He₂³⁺ at a bond length of 1 in a spheroidal cavity and in an electric field: a lower bound from the local energy, built term by term

An electron moves around two fixed nuclei on the z axis: A, of charge 2, at z = −0.5, and B, of charge 2, at z = 0.5. Its distances are a from A and b from B. An electric field of 2.5 is parallel to z. A hard wall confines it to a + b ≤ 2. E is the ground-state energy. In atomic units, without the constant Coulomb energy between A and B,
  H = −∇²/2 + V, with V = −2/a − 2/b + 5z/2.
A large variational calculation gives E ≈ −2.22536 (computed). The task is to prove a lower bound without a basis set.

Use the prolate spheroidal coordinates λ = a + b and μ = a − b, and let p = λ² − μ², so that 1 ≤ λ ≤ 2, −1 ≤ μ ≤ 1 and V = 5λμ/4 − 8λ/p. The lowest state is unique and has no nodes, so it is a function of λ and μ. With Δ = ∇²,
  |∇λ|² = 4(λ² − 1)/p, |∇μ|² = 4(1 − μ²)/p, ∇λ·∇μ = 0, Δλ = 8λ/p, Δμ = −8μ/p.

The local energy of φ = exp(−S) is
  W = Hφ/φ = V + ΔS/2 − |∇S|²/2.
For any state ψ of this form, integration by parts gives ⟨ψ|H − W|ψ⟩ = ∫|∇ψ − ψ∇φ/φ|²/2 ≥ 0, so E ≥ inf W (Barta's inequality). Here S must be finite inside the region. It may have cusps, but no kink across a surface, which would add a delta function to W. W is concave in the coefficients of S, so optimizing them is a convex problem with one constraint for each configuration, and only a few constraints are active. Adding a multiple of f to S changes W at the rate Δf/2 − ∇S·∇f. It can raise the best bound by at most its coefficient times the sum of these rates, weighted by the active constraints' Lagrange multipliers. Limits are for ε → 0⁺. Where W diverges, the constraint is that its leading coefficient is not negative, and the rates are those of that coefficient. The rates use the printed coefficients. Multipliers and optimized values are only computed. The multipliers add up to 1, apart from those where W diverges, and negligible ones are left out. “Proved” means that W ≥ the bound, with its denominators cleared, was verified rigorously for all configurations by Bernstein subdivision. Proved bounds are rounded down, and the gaps and their percentages come from the bounds and E as printed.

Start with S = αλ + βμ + γ ln(2 − λ), for which
  W = −2β²(1 − μ²)/p + 4(α − 2)λ/p − 4βμ/p + 5λμ/4 − 4γλ/(p(2 − λ)) − 2γ(λ² − 1)/(p(2 − λ)²) − 2(α − γ/(2 − λ))²(λ² − 1)/p.
With γ = −0.7, β = 0 and α = 1.3, E ≥ −7.6 is proved, which leaves a gap of 5.4 to the computed E.
At the optimum, the active constraints are:
  (1) λ = 1.6, μ = −1 (on the axis, 0.30 from A): multiplier 1
  (2) λ = 1 + ε, μ = 1 (at B): εW → 2α − 2β − 2γ − 4, multiplier 2.7
  (3) λ = 1, μ = ε − 1 (at A): εW → 2α + 2β − 2γ − 4, multiplier 1.4
Constraint (1) lies on μ = −1, where
  W = −5λ/4 − 4γλ/((2 − λ)(λ² − 1)) − 2γ/(2 − λ)² + 4β/(λ² − 1) + 4(α − 2)λ/(λ² − 1) − 2(α − γ/(2 − λ))².

Each new term comes from a scan of simple ones, with constants sized from the variational wave function. Every candidate in turn is added, with all the coefficients roughly optimized, and one is picked by how much of the gap it closes, with a penalty for a long Δf. The other candidates shown are sampled afterwards, favouring those that gain, but leaving out any that beat it or nearly tie. Pairs of the candidates shown are tried too, though some may be skipped. A pair is kept only if it looks clearly better than those tried that include the term picked and have no tiny coefficient. The search also tries dropping a term that it added earlier, or changing any constant in it. These tries are reported only when they are adopted.

Round 1. About 45 candidates are tried for a term δf, including these:
  f = ln(3 − μ²), Δf = (8(3μ² − 1)/(3 − μ²) + 16(μ⁴ − μ²)/(3 − μ²)²)/p.
  f = μ³, Δf = 24(μ − 2μ³)/p.
  f = ln(4 − μ), Δf = (8μ/(4 − μ) − 4(1 − μ²)/(4 − μ)²)/p.
  f = ln(5 + λ − μ), Δf = (8(λ + μ)/(5 + λ − μ) + 4(μ² − λ²)/(5 + λ − μ)²)/p.
  f = λμ, Δf = 0.
  f = 1/λ, Δf = −8/(λ³p).
With all the coefficients optimized again:
  f | rates at (1), (2), (3) | weighted sum | best δ | bound
  ln(3 − μ²) | 2.6, 2, 2 | 11 | 0.67 | −3.0
  μ³ | 7.7, −6, 6 | −0.1 | no gain (meaning under about 1% of what is left to gain)
  ln(4 − μ) | −0.51, 0.67, −0.4 | 0.74 | 7.9 | −2.8
  ln(5 + λ − μ) | −1.4, 0.8, 0 | 0.76 | 7.6 | −3.6
  λμ | 12, 0, 0 | 12 | 0.16 | −5.7
  1/λ | 4.1, −2, −2 | −4.1 | −0.53 | −6.3
Keep ln(4 − μ), so that S = αλ + βμ + γ ln(2 − λ) + δ ln(4 − μ).
With δ = 8, γ = −1, β = 2.24 and α = 0.61, E ≥ −2.77 is proved, which leaves a gap of 0.54.
At the optimum, the active constraints are:
  (1) λ = 1.54, μ = −0.8 (0.37 from A): multiplier 0.52
  (2) λ = 1, μ = −0.33 (between A and B, 0.34 from A): multiplier 0.39
  (3) λ = 1, μ = 0.8 (between A and B, 0.10 from B): multiplier 0.09
  (4) λ = 2 − ε, μ = 0 (at the wall, in the midplane): ε²W → −3γ²/2 − 3γ/2, multiplier 0.46
Constraint (2) lies on λ = 1, where
  W = 5μ/4 + 4(α − γ − 2)/(1 − μ²) − 4βμ/(1 − μ²) + 4δμ/((1 − μ²)(4 − μ)) − 2δ/(4 − μ)² − 2(β − δ/(4 − μ))².

Round 2. About 45 candidates are tried for a term ηf, including these:
  f = μ²/λ², Δf = 8(1/λ² − 3μ²/λ⁴ − 2μ²/λ²)/p.
  f = ln(3 + λ + μ), Δf = (8(λ − μ)/(3 + λ + μ) + 4(μ² − λ²)/(3 + λ + μ)²)/p.
  f = μ/λ², Δf = −24μ/(λ⁴p).
  f = λ², Δf = 8(3λ² − 1)/p.
  f = μ²/(0.3 + μ²), Δf = (8(1 − 3μ²)/(0.3 + μ²) + 8(7μ⁴ − 5μ²)/(0.3 + μ²)² + 32(μ⁴ − μ⁶)/(0.3 + μ²)³)/p.
  f = μ²/(0.1 + μ²), Δf = (8(1 − 3μ²)/(0.1 + μ²) + 8(7μ⁴ − 5μ²)/(0.1 + μ²)² + 32(μ⁴ − μ⁶)/(0.1 + μ²)³)/p.
With all the coefficients optimized again:
  f | rates at (1), (2), (3), (4) | weighted sum | best η | bound
  μ²/λ² | 2.4, 3.1, −23, 0 | 0.39 | 0.021 | −2.75
  ln(3 + λ + μ) | −1.2, 1.1, 0.59, 0 | −0.14 | −2.3 | −2.56
  μ/λ² | −3.1, 2.9, −26, 0 | −2.8 | −0.066 | −2.67
  λ² | −13, 9.0, 22, 0 | −1.3 | −0.012 | −2.74
  μ²/(0.3 + μ²) | −1.2, −0.36, −6.6, 0 | −1.4 | no gain
  μ²/(0.1 + μ²) | −0.77, −9.8, −4.1, 0 | −4.6 | −0.0014 | −2.75
Keep ln(3 + λ + μ), so that S = αλ + βμ + γ ln(2 − λ) + δ ln(4 − μ) + η ln(3 + λ + μ).
With η = −2.3, δ = 8.5, γ = −0.95, β = 3.05 and α = 1.276, E ≥ −2.58 is proved, which leaves a gap of 0.35.
At the optimum, the active constraints are:
  (1) λ = 1.6, μ = −0.5 (0.55 from A): multiplier 0.57
  (2) λ = 1, μ = −0.58 (between A and B, 0.21 from A): multiplier 0.4
  (3) λ = 1, μ = 0.9 (between A and B, 0.050 from B): multiplier 0.03

Round 3. About 40 candidates are tried for a term ζf, including these:
  f = λμ², Δf = 8(λ − 2λμ²)/p.
  f = μ⁴/λ², Δf = 24(2μ²/λ² − μ⁴/λ⁴ − 3μ⁴/λ²)/p.
  f = 1/λ.
  f = μ/λ, Δf = −8(μ/λ³ + μ/λ)/p.
  f = λ².
With all the coefficients optimized again:
  f | rates at (1), (2), (3) | weighted sum | best ζ | bound
  λμ² | 0.55, 4.4, −12 | 1.7 | 0.053 | −2.50
  μ⁴/λ² | 0.99, 5.6, −62 | 0.94 | 0.0066 | −2.56
  1/λ | 2.8, −6.0, −21 | −1.4 | −0.11 | −2.43
  μ/λ | −1.36, 4.91, −37.2 | 0.073 | no gain
  λ² | −15, 12, 42 | −2.5 | −0.076 | −2.45
Keep 1/λ, so that S = αλ + βμ + γ ln(2 − λ) + δ ln(4 − μ) + η ln(3 + λ + μ) + ζ/λ.
With ζ = −0.1, η = −2.8, δ = 8.3, γ = −0.97, β = 3.146 and α = 1.313, E ≥ −2.44 is proved, which leaves a gap of 0.21.
At the optimum, the active constraints are:
  (1) λ = 1.193, μ = −0.49 (0.35 from A): multiplier 0.67
  (2) λ = 1.54, μ = −0.4 (0.57 from A): multiplier 0.28
  (3) λ = 1.84, μ = 1 (on the axis, 0.42 from B): multiplier 0.03
  (4) λ = 1.01, μ = 0.94 (0.035 from B): multiplier 0.02
  (5) λ = 1, μ = ε − 1 (at A): εW → 2α + 2β − 2γ − 2δ/5 − 2ζ + 4η/3 − 4, multiplier 0.16
Constraint (3) lies on μ = 1, where
  W = 4ζ/λ³ + 5λ/4 − 4γλ/((2 − λ)(λ² − 1)) − 2γ/(2 − λ)² − 4η/((4 + λ)(λ² − 1)) + 4ηλ/((4 + λ)(λ² − 1)) − 2η/(4 + λ)² − 4ζ/(λ(λ² − 1)) + 4(δ − 3β)/(3(λ² − 1)) + 4(α − 2)λ/(λ² − 1) − 2(ζ/λ² − α + γ/(2 − λ) − η/(4 + λ))².

Round 4. About 35 candidates are tried for a term κf, including these:
  f = λμ³, Δf = 8λ(3μ − 5μ³)/p.
  f = 1/(3 + μ), Δf = (8μ/(3 + μ)² + 8(1 − μ²)/(3 + μ)³)/p.
  f = μ²/(0.3 + μ²).
  f = λμ.
With all the coefficients optimized again:
  f | rates at (1), (2), (3), (4), (5) | weighted sum | best κ | bound
  λμ³ | −4.4, −2.7, −34, −39, 4 | −4.9 | −0.034 | −2.347
  1/(3 + μ) | 0.12, 0.11, 0.10, 1.8, −0.5 | 0.070 | 1.4 | −2.397
  μ²/(0.3 + μ²) | −2.3, −0.66, −0.60, −12, −0.71 | −2.1 | −0.011 | −2.408
  λμ | −0.38, 1.4, −28, −0.56, 0 | −0.71 | −0.050 | −2.418
Keep λμ³, so that S = αλ + βμ + γ ln(2 − λ) + δ ln(4 − μ) + η ln(3 + λ + μ) + ζ/λ + κλμ³.
With κ = −0.034, ζ = −0.14, η = −2.5, δ = 8.33, γ = −0.988, β = 3.082 and α = 1.1944, E ≥ −2.352 is proved, which leaves a gap of 0.13.
At the optimum, the active constraints are:
  (1) λ = 1.312, μ = −0.38 (0.47 from A): multiplier 0.48
  (2) λ = 1.47, μ = −0.5 (0.49 from A): multiplier 0.29
  (3) λ = 1.036, μ = 0.62 (0.21 from B): multiplier 0.18
  (4) λ = 1.07, μ = −1 (on the axis, 0.035 from A): multiplier 0.03
  (5) λ = 1.88, μ = 0.4 (0.74 from B): multiplier 0.02

Round 5. About 30 candidates are tried for a term νf, including these:
  f = μ²/λ².
  f = 1/(2 + λ − μ), Δf = −16/((2 + λ − μ)³(λ − μ)).
  f = ln(λ² + μ²), Δf = 8(2 + λ² + μ²)/(λ² + μ²)².
  f = ln(3 − μ²).
With all the coefficients optimized again:
  f | rates at (1), (2), (3), (4), (5) | weighted sum | best ν | bound
  μ²/λ² | 1.7, 1.5, −4.2, −77, 1.4 | −1.8 | −0.036 | −2.313
  1/(2 + λ − μ) | 0.101, 0.264, −1.26, 0.329, 2.08 | −0.050 | −1.4 | −2.306
  ln(λ² + μ²) | −0.44, −4.0, 5.3, −2.8, −26 | −1.0 | −0.030 | −2.331
  ln(3 − μ²) | −0.88, −0.62, 0.0061, 28, −0.18 | 0.24 | 0.15 | −2.333
Keep 1/(2 + λ − μ), so that S = αλ + βμ + γ ln(2 − λ) + δ ln(4 − μ) + η ln(3 + λ + μ) + ζ/λ + κλμ³ + ν/(2 + λ − μ).
With ν = −1.4, κ = −0.028, ζ = 0, η = −1.63, δ = 5.2, γ = −0.9838, β = 2.261 and α = 0.9386, E ≥ −2.31 is proved, which leaves a gap of 0.085.

In all, S = 0.9386λ + 2.261μ − 0.9838 ln(2 − λ) + 5.2 ln(4 − μ) − 1.63 ln(3 + λ + μ) − 0.028λμ³ − 1.4/(2 + λ − μ)
gives E ≥ −2.31. The gap is 1.6% of the first one. Optimized, all the terms give −2.306, and leaving out one that was added earlier would give:
  without ln(4 − μ): −2.71
  without ln(3 + λ + μ): −2.44
  without 1/λ: −2.306
  without λμ³: −2.422